Moment hierarchy for the mixed-field Ising antiferromagnet on the anisotropic triangular lattice, J = (0.3, 1), g = 2.5, h = 0.6

Spins 1/2 with Pauli matrices X, Y, Z sit on the infinite anisotropic triangular lattice. Its 2D cell has one site (A), and A(0,1) is A shifted by (0,1) cells. Each cell's three bonds form two symmetry classes:
class 1, J₁ = 0.3: A–A(0,1), A–A(1,−1) (making a connected net)
class 2, J₂ = 1: A–A(1,0) (making chains)
H = Σ J ZᵢZⱼ − h Σ Xᵢ − g Σ Zᵢ counts each bond once, with g = 2.5 and h = 0.6. Bound the ground-state energy per site, e.

Bounds and proved ranges are rounded outwards (lower ends down, upper ends up). Gaps and percentages come from the printed numbers.

Let z₁, z₂ be the means of ⟨ZZ⟩ over each class, x that of ⟨X⟩ over the sites and m that of ⟨Z⟩ over the sites. Then e = 0.6 z₁ + z₂ − 0.6 x − 2.5 m. Squares give a first bound. Products are symmetrized, so that anticommuting strings cancel, and a string outside H is bounded by ±1.
Call A site 0 and A(0,1), A(0,−1), A(1,−1), A(−1,1), A(1,0), A(−1,0) sites 1 to 6, with T₁ = Z₀Z₁+Z₀Z₂+Z₀Z₃+Z₀Z₄, T₂ = Z₀Z₅+Z₀Z₆, T₃ = X₀ and T₄ = Z₀. For V = −1.1 − 0.09 T₁ − 0.41 T₂ + 0.5 T₃ + T₄,
  0 ≤ V² = 1.21 + 0.198 T₁ + 0.902 T₂ − 1.1 T₃ − 2.2 T₄ + 0.0081 T₁² + 0.0738 T₁T₂ − 0.09 T₁T₃ − 0.18 T₁T₄ + 0.1681 T₂² − 0.41 T₂T₃ − 0.82 T₂T₄ + 0.25 T₃² + T₃T₄ + T₄².
On average T₁ = 4z₁, T₂ = 2z₂, T₃ = x, T₄ = m, T₁² ≤ 12 + 4z₂, T₁T₂ ≤ 4 + 4z₁, T₁T₃ = 0, T₁T₄ = 4m, T₂² ≤ 4, T₂T₃ = 0, T₂T₄ = 2m, T₃² = 1, T₃T₄ = 0 and T₄² = 1, so 1.0872 z₁ + 1.8364 z₂ − 1.1 x − 4.56 m ≥ −3.5248.
Multiplying by 6/11 gives e ≥ −1.92262 + R, with the remainder R = 0.00699 z₁ − 0.00168 z₂ − 0.01273 m (rounded away from zero). Since z₁ ≥ −1, z₂ ≤ 1 and m ≤ 1, R ≥ −0.0214. So e ≥ −1.9441.

Any state bounds e from above. These repeat a unit along the given cell vectors, perhaps with commuting or disjoint gates on top, so that interval arithmetic can evaluate them on the infinite lattice.
optimized unit | repeated by | e ≤
three unentangled spins | (1,1) (1,−2) | −1.4968
three spins with 9 commuting gates exp(−iθSᶻSᶻ), one a bond, in local axes | (1,1) (1,−2) | −1.5104
one 12-site cluster | (3,−3) (2,2) | −1.5093
one 14-site cluster joined by two 4-site gates | (3,−4) (2,2) | −1.5146

The matrix ⟨P†Q⟩ over any list of operators is positive semidefinite in every state. A ground state averaged over symmetries keeps its energy, so entries can be equated under translations and 4 point operations, and many vanish or coincide by spin symmetries and time reversal. Optimizing over the remaining entries, or moments, is a semidefinite program, whose dual certificate is verified in interval arithmetic. The list is centred on A, with 1 included, and reach is the sum of an operator's sites' distances from the centre, in bonds. For example, with A, A(0,1), A(1,0), A(0,−1) as sites 0 to 3, the matrix's real part includes
P \ Q | Z₀ | Z₁ | Z₂ | Z₃ | iY₀
Z₀ | 1 | z₁ | z₂ | z₁ | x
Z₁ | z₁ | 1 | z₁ | ⟨Z₁Z₃⟩ | 0
Z₂ | z₂ | z₁ | 1 | ⟨Z₂Z₃⟩ | 0
Z₃ | z₁ | ⟨Z₁Z₃⟩ | ⟨Z₂Z₃⟩ | 1 | 0
iY₀ | x | 0 | 0 | 0 | 1

rung | operators added (how many) | moments | e ≥ | relative gap to −1.5146 | uncertified z₁, z₂, x, m | seconds
1 | X, Y, Z to reach 1 (21); H's own bond strings to reach 1 (6) | 38 | −1.5838 | 4.6% | −0.02, −0.14, 0.63, 0.42 | <0.1
2 | X, Y, Z to reach 3 (111); H's own bond strings to reach 5 (72) | 421 | −1.5665 | 3.4% | −0.02, −0.13, 0.60, 0.43 | 0.7
3 | other Pauli strings on bonds to reach 2 (96) | 1366 | −1.5363 | 1.4% | 0.06, −0.06, 0.64, 0.45 | 3
4 | X, Y, Z to reach 4 (183); H's own bond strings to reach 6 (90); other Pauli strings on bonds to reach 3 (240) | 3067 | −1.5329 | 1.2% | 0.08, −0.05, 0.65, 0.46 | 26

Starting from rung 3's −1.5363, each group of operators is either dropped or extended by one shell, and the extensions' gains were used to choose rung 4:
operators | e ≥ if dropped | next reach (how many) | moments | e ≥ if extended
X, Y, Z | −1.5606 | 4 (183) | 1780 | −1.5352
H's own bond strings | −1.5381 | 6 (90) | 1485 | −1.5362
other Pauli strings on bonds | −1.5665 | 3 (240) | 2482 | −1.5337
Dropping other Pauli strings on bonds costs most, 0.0302 or 139% of that rung's gap. Of the extensions that were run, that of other Pauli strings on bonds gains most, 0.0026 or 12% of that rung's gap.

Rung 4 raises the −1.9441 worked out above to −1.5329, with a separate certificate that isn't printed. So −1.5329 ≤ e ≤ −1.5146, which is 0.0178 to 0.0361 below the unentangled state's −1.4968. Diagonalizing 16 sites with periods (4,−4) (2,2) gives an uncertified −1.5286. Minimizing and maximizing a mean under rung 3 and e ≤ −1.5146 bounds it too.
symmetry-averaged mean | rung 4, uncertified | best trial state | proved range
z₁ | 0.076 | 0.205 | −0.175 to 0.279
z₂ | −0.048 | 0.051 | −0.284 to 0.190
x | 0.647 | 0.728 | not run
m | 0.457 | 0.501 | 0.339 to 0.578
ZZ on A–A(1,1) (2 steps) | 0.404 | not run | 0.158 to 0.775
ZZ on A–A(1,−2) (2 steps) | 0.414 | not run | 0.002 to 0.785
ZZ on A–A(2,1) (3 steps) | 0.036 | not run | −0.382 to 0.396
ZZ on A–A(1,2) (3 steps) | 0.200 | not run | not run
ZZ on A–A(2,2) (4 steps) | 0.325 | not run | not run

At other values of g, rung 3 and a state with commuting gates, its repeating unit and angles chosen afresh for each row, give these bounds, beside the rung's uncertified means:
g | e ≥ | e ≤ | relative gap | z₁ | z₂ | x | m | ZZ on A–A(1,1)
1 | −1.1431 | −1.1177 | 2.3% | −0.05 | −0.72 | 0.49 | 0.10 | 0.17
1.5 | −1.2164 | −1.1678 | 4.2% | −0.09 | −0.54 | 0.55 | 0.20 | 0.31
2 | −1.3459 | −1.3180 | 2.1% | −0.09 | −0.31 | 0.57 | 0.32 | 0.44
3 | −1.8077 | −1.7935 | 0.79% | 0.35 | 0.29 | 0.68 | 0.63 | 0.44
3.5 | −2.1608 | −2.1574 | 0.16% | 0.58 | 0.56 | 0.60 | 0.77 | 0.61
4.5 | −3.0242 | −3.0240 | 0.0066% | 0.85 | 0.85 | 0.38 | 0.93 | 0.86